Weighted Anderson clusters for the spin-½ Heisenberg J₁–J₄ chain

Each site n ∈ ℤ has a spin Sₙ of length ½ (ħ = 1), and

H = Σₙ [Sₙ·Sₙ₊₁ + 1.5 Sₙ·Sₙ₊₄].

Bound the ground-state energy per site, e, by sharing each coupling among its copies in a finite cluster, equally and then optimally.

Gaps come from the printed, rounded bounds.

If the translates of K add up to H, then e is at least K's lowest level. All bounds are verified and rounded outwards. On S₁…S₅, equal shares give

K = (1/4) (S₁·S₂ + S₂·S₃ + S₃·S₄ + S₄·S₅) + (3/2) S₁·S₅.

The sectors of K begin at −(4 + 5√2)/8 ≈ −1.384 for total spin ½ (5 multiplets), −1.011 for 3/2 (4) and 0.625 for 5/2 (1). So e ≥ −1.384.

The lowest multiplet has ⟨S₁·S₂⟩ = −0.04, ⟨S₂·S₃⟩ = −0.50, ⟨S₃·S₄⟩ = −0.50 and ⟨S₄·S₅⟩ = −0.04. To first order, moving part of a positive coupling to a copy with a higher mean raises the level. Optimizing and rounding gives

K = 0.4 S₁·S₂ + 0.1 S₂·S₃ + 0.1 S₃·S₄ + 0.4 S₄·S₅ + 1.5 S₁·S₅.

The sectors of K begin at −(17 + 8√17)/40 ≈ −1.250 for total spin ½, −1.102 for 3/2 and 0.625 for 5/2. So e ≥ −1.250. This cluster's −1.235 in the table below uses the shares before rounding.

Matrix-product states of bond dimension χ give e ≤ −0.551 (χ = 2), −0.617 (χ = 4), −0.707 (χ = 8), −0.775 (χ = 16), −0.793 (χ = 32) and −0.799 (χ = 48). The table has each cluster's lower bound with equal shares, that level's total spin, and the bound with optimized shares. A gap is the distance to −0.799 as a fraction of |e| ≈ 0.799.

cluster | states | equal shares | total spin | gap | optimized | gap | time
S₁…S₅ | 32 | −1.384 | ½ | 73% | −1.235 | 55% | 0.01 s
S₁…S₆ | 64 | −1.311 | 0 | 64% | −1.195 | 50% | 0.02 s
S₁…S₇ | 128 | −1.195 | ½ | 50% | −1.194 | 49% | 0.02 s
S₁…S₈ | 256 | −1.200 | 0 | 50% | −1.194 | 49% | 0.1 s
S₁…S₉ | 512 | −1.060 | ½ | 33% | −0.930 | 16% | 0.1 s
S₁…S₁₀ | 1024 | −1.026 | 0 | 28% | −0.915 | 15% | 0.5 s
S₁…S₁₁ | 2048 | −0.965 | ½ | 21% | −0.898 | 12% | 0.7 s
S₁…S₁₂ | 4096 | −0.943 | 0 | 18% | −0.886 | 11% | 1 s
S₁…S₁₃ | 8192 | −0.918 | ½ | 15% | −0.877 | 9.8% | 2 s
S₁…S₁₄ | 16384 | −0.927 | 0 | 16% | −0.870 | 8.9% | 5 s

So −0.870 ≤ e ≤ −0.799. The lower bound comes from the row S₁…S₁₄, by a separate certificate that is not printed. Optimized, S₁…S₁₀ already beats the −0.918 of 13 spins with equal shares. On S₁…S₁₁ optimizing gains 0.067. With the rest kept equal, reweighting Sₙ·Sₙ₊₁ alone recovers 69% of the unrounded gain; Sₙ·Sₙ₊₄ alone, 54% (separate gains need not add up).

On S₁…S₁₄, the rounded shares below, listed from left to right, prove e ≥ −0.873. This cluster's −0.870 in the table above uses the shares before rounding. At the optimum, some state of the lowest level gives all copies of a term one mean. The means are uncertified.

term | copies' means at equal shares | new shares | common mean at the optimum | trial state
Sₙ·Sₙ₊₁ | −0.27, −0.15, −0.42, −0.09, −0.21, −0.15, −0.21, −0.15, −0.21, −0.09, −0.42, −0.15, −0.27 | 0.01, 0.01, 0.01, 0.08, 0.16, 0.15, 0.16, 0.15, 0.16, 0.08, 0.01, 0.01, 0.01 | −0.209 | −0.226
Sₙ·Sₙ₊₄ | −0.60, −0.58, −0.46, −0.46, −0.28, −0.28, −0.46, −0.46, −0.58, −0.60 | 0.13, 0.14, 0.11, 0.11, 0.26, 0.26, 0.11, 0.11, 0.14, 0.13 | −0.441 | −0.382

Periodic rings have the uncertified energies per site −0.7855 for 14 sites (above [−0.870, −0.799]), −0.7595 for 15 (above) and −0.8629 for 16 (inside).

With coupling J on Sₙ·Sₙ₊₄, the cluster S₁…S₅ has these rounded best shares. The upper bounds use χ ≤ 16.

J | equal-share bound | shares of Sₙ·Sₙ₊₁ | e ≥ | e ≤
0.375 | −0.556 | 0.29, 0.21, 0.21, 0.29 | −0.526 | −0.437
0.75 | −0.828 | 0.35, 0.15, 0.15, 0.35 | −0.746 | −0.527
2.25 | −1.944 | 0.45, 0.05, 0.05, 0.45 | −1.769 | −1.048
3 | −2.505 | 0.5, 0, 0, 0.5 | −2.323 | −1.332